Solvable potentials from below for a Coulomb-plus-quadratic potential on the half-line

(a) A particle on the half-line x > 0, with ψ(0) = 0, has H = −d²/dx² + V with V = 2x² − 1/x (ħ²/2m = 1). E₀ < E₁ < … are its levels. Bound the first levels from below, each by its own solvable potential, and enclose the spacing E₁ − E₀.
(b) As in (a), with V = 2x² − 6/x.

Bounds are rounded outwards (lower ones down, upper ones up). Percentages and bounds on E₁ − E₀ come from the rounded numbers as printed.

(a) Writing ψ = xf(x) makes f a radial function in 3 dimensions, with ∇²f = f″ + 2f′/x and weight x².

By the min–max principle, V ≥ V₀ + C everywhere puts each level at least C above the matching level of V₀. The best V₀ can differ for each n.

Level n = 0. The isotonic potential V₀ = 49x²/25 − 21/(100x²) has levels eₙ = (7/5)(4n + 12/5). Since
  x²(V − V₀ + 6/5) = x⁴/25 + 6x²/5 − x + 21/100 = (25/21)(x − 21/50)² + x⁴/25 + x²/105 ≥ 0
min–max gives E₀ ≥ 84/25 − 6/5 = 54/25.

Level n = 1. With the same comparison to V₀ = 49x²/25 − 21/(100x²), min–max gives E₁ ≥ 224/25 − 6/5 = 194/25.

Level n = 2. With the same comparison to V₀ = 49x²/25 − 21/(100x²), min–max gives E₂ ≥ 364/25 − 6/5 = 334/25.

Upper bounds. The eigenvalues of H on any two-dimensional subspace, its Ritz values, lie above E₀ and E₁ in turn. Take φ = x^(3/2) e^(−3x) and the orthogonal χ = (x − 1)φ. Matrix elements are taken as (g, Hh) = ∫(g′h′ + Vgh). Averaging over the normalized φ², ⟨xⁿ⁺¹⟩/⟨xⁿ⟩ = (n + 6)/6, so ⟨1/x²⟩ = 9/5, ⟨1/x⟩ = 6/5, ⟨x⟩ = 1, ⟨x²⟩ = 7/6, ⟨x³⟩ = 14/9 and ⟨x⁴⟩ = 7/3. Then
  (φ, Hφ) = ⟨2x² + 9 − 10/x + 9/(4x²)⟩ = 7/3 + 9 − 12 + 81/20 = 203/60
  (φ, Hχ) = ⟨2x³ − 2x² + 9x − 22 + 55/(4x) − 9/(4x²)⟩ = 28/9 − 7/3 + 9 − 22 + 33/2 − 81/20 = 41/180
  (χ, Hχ) = ⟨2x⁴ − 4x³ + 11x² − 34x + 165/4 − 35/(2x) + 9/(4x²)⟩ = 14/3 − 56/9 + 77/6 − 34 + 165/4 − 21 + 81/20 = 71/45
  ‖χ‖² = ⟨x² − 2x + 1⟩ = 7/6 − 2 + 1 = 1/6
The Ritz values solve (E − 203/60)(E − 142/15) = 1681/5400, so E₀ ≤ 257/40 − √((73/24)² + 1681/5400) < 3.4 and E₁ ≤ 257/40 + √((73/24)² + 1681/5400) < 9.6.

So 2.1 ≤ E₀ ≤ 3.4 and 7.7 ≤ E₁ ≤ 9.6, which gives 4.3 ≤ E₁ − E₀ ≤ 7.5. Numerically (not certified) the levels are 2.82, 8.75 and 14.54, so the lower bounds 2.1, 7.7 and 13.3 miss by 12%, 18% and 21% of the first spacing.

(b) Level n = 0. The Coulomb potential V₀ = −31/(5x) has levels eₙ = −961/(100(n + 1)²). Since
  x(V − V₀ − 4/5) = 2x³ − 4x/5 + 1/5 = (x − 1/3)²(2x + 11/15) + (3/5)(x − 4/9)² ≥ 0
min–max gives E₀ ≥ −961/100 + 4/5 = −881/100.

Level n = 1. The Coulomb potential V₀ = −8/x has levels eₙ = −16/(n + 1)². Since
  x(V − V₀ − 15/4) = 2x³ − 15x/4 + 2 = 2x(x − 3/4)² + 3(x − 13/16)² + 5/256 ≥ 0
min–max gives E₁ ≥ −4 + 15/4 = −1/4.

Level n = 2. The Coulomb potential V₀ = −14/x has levels eₙ = −49/(n + 1)². Since
  x(V − V₀ − 75/8) = 2x³ − 75x/8 + 8 = (x − 5/4)²(2x + 5) + 3/16 ≥ 0
min–max gives E₂ ≥ −49/9 + 75/8 = 283/72.

Upper bounds. Take φ = x^(1/4) e^(−5x/2) and the orthogonal χ = (x − 7/10)φ. Averaging over the normalized φ², ⟨xⁿ⁺¹⟩/⟨xⁿ⟩ = (2n + 7)/10, so ⟨1/x²⟩ = 20/3, ⟨1/x⟩ = 2, ⟨x⟩ = 7/10, ⟨x²⟩ = 63/100, ⟨x³⟩ = 693/1000 and ⟨x⁴⟩ = 9009/10000. Then
  (φ, Hφ) = ⟨2x² + 25/4 − 29/(4x) + 1/(16x²)⟩ = 63/50 + 25/4 − 29/2 + 5/12 = −493/75
  (φ, Hχ) = ⟨2x³ − 7x²/5 + 25x/4 − 113/8 + 431/(80x) − 7/(160x²)⟩ = 693/500 − 441/500 + 35/8 − 113/8 + 431/40 − 7/24 = 464/375
  (χ, Hχ) = ⟨2x⁴ − 14x³/5 + 723x²/100 − 21x + 731/40 − 399/(100x) + 49/(1600x²)⟩ = 9009/5000 − 4851/2500 + 45549/10000 − 147/10 + 731/40 − 399/50 + 49/240 = 404/1875
  ‖χ‖² = ⟨x² − 7x/5 + 49/100⟩ = 63/100 − 49/50 + 49/100 = 7/50
The Ritz values solve (E + 493/75)(E − 808/525) = 430592/39375, so E₀ ≤ −881/350 − √((4259/1050)² + 430592/39375) < −7.75 and E₁ ≤ −881/350 + √((4259/1050)² + 430592/39375) < 2.72.

So −8.81 ≤ E₀ ≤ −7.75 and −0.25 ≤ E₁ ≤ 2.72, which gives 7.50 ≤ E₁ − E₀ ≤ 11.53. Numerically (not certified) the levels are −8.396, 2.259 and 9.144, so the lower bounds −8.81, −0.25 and 3.93 miss by 3.9%, 24% and 49% of the first spacing.